Quantum Max Cut on a graph with 7 vertices and 11 edges

On 7 qubits, hᵢⱼ = (1 − SWAPᵢⱼ)/2 projects on a singlet. Bound the top eigenvalue λ of Σ hᵢⱼ over the 11 edges 1–2, 1–6, 2–3, 2–4, 2–6, 3–4, 4–5, 4–6, 5–6, 5–7, 6–7.

Bounds are rounded outwards (lower ones down, upper ones up). Percentages come from the printed bounds, and the share of λ that the matching achieves is rounded down.

Any state's score bounds λ from below. A maximum cut, {1,3,4,7} | {2,5,6}, misses 2–6, 3–4, 5–6, and scores 8/2 as a product state. Singlets on the matching 1–2, 3–4, 5–7 leave 1/4 on the other edges, and score 3 + 8/4 = 5.

From above, a star of d edges has Σh ≤ (d+1)/2, so the positive parts of 2⟨h⟩ − 1 form a fractional matching. Its dual, yᵢ + yⱼ ≥ 1 with y = 1/2 on every vertex, gives λ ≤ (11 + 3.5)/2 = 7.25.

Squares of Hermitian operators are nonnegative, and expand by h² = h and {hᵢⱼ, hᵢₖ} = (hᵢⱼ + hᵢₖ − hⱼₖ)/2.
  (3 − 2(h₅₇ + h₆₇))² = 9 − 6(h₅₇ + h₆₇) − 2h₅₆, weight 1
  (3 − 2(h₁₂ + h₁₆ + h₂₆))² = 9 − 6(h₁₂ + h₁₆ + h₂₆), weight 1
  (3 − 2(h₂₃ + h₂₄ + h₃₄))² = 9 − 6(h₂₃ + h₂₄ + h₃₄), weight 1
  (3 − 2(h₄₅ + h₄₆ + h₅₆))² = 9 − 6(h₄₅ + h₄₆ + h₅₆), weight 1
The weighted sum is ≥ 0, with constant 9 + 9 + 9 + 9 = 36. Each coefficient of −h should reach 6:
  1–2: 6
  1–6: 6
  2–3: 6
  2–4: 6
  2–6: 6
  3–4: 6
  4–5: 6
  4–6: 6
  5–6: 2 + 6 = 8
  5–7: 6
  6–7: 6
So λ ≤ 36/6 = 6.

Diagonalization certifies 5.68080 ≤ λ ≤ 5.68081. Measured from the lower end, the stars are 28% off and these squares 5.6%. At level k of a hierarchy, a semidefinite program finds the best sum of squares of degree-k polynomials in Paulis or swaps:
  Pauli level 1 (21 moments): λ ≤ 7.1963, 27% off
  swap level 1 (126 moments): λ ≤ 5.7590, 1.4% off
  Pauli level 2 (126 moments): λ ≤ 5.6996, 0.33% off
  swap level 2 (231 moments, 2 s): λ ≤ 5.68081, <0.001% off

Uncertified ⟨h⟩ at swap level 1 (in brackets, the top eigenstate): 0.65 (0.64) on 1–2, 0.50 (0.44) on 1–6, 0.70 (0.74) on 2–3, 0.29 (0.28) on 2–4, 0.30 (0.32) on 2–6, 0.46 (0.38) on 3–4, 0.72 (0.71) on 4–5, 0.64 (0.68) on 4–6, 0.05 (0.03) on 5–6, 0.74 (0.77) on 5–7, 0.70 (0.68) on 6–7. The relaxation puts 7.557 on the 21 pairs within {1…7}, where a total spin ≥ 1/2 allows (7 − 1)(7 + 3)/8 = 7.5. That constraint alone gives 5.7516, closing 9% of the gap.

Total spin 7/2 scores 0. For each lower total spin S, the top eigenvalue, and its bound from swap level 1 with ⟨hS²⟩ = S(S+1)⟨h⟩ imposed:
  S = 5/2, irrep [6,1], dimension 7 − 1 = 6: 3.076; bound 3.076
  S = 3/2, irrep [5,2], dimension 21 − 7 = 14: 4.738; bound 4.810
  S = 1/2, irrep [4,3], dimension 35 − 21 = 14: 5.681; bound 5.741
Only S = 1/2 has a bound reaching λ.

By the printed squares alone, the matching achieves 5/6 ≥ 83.3% of λ.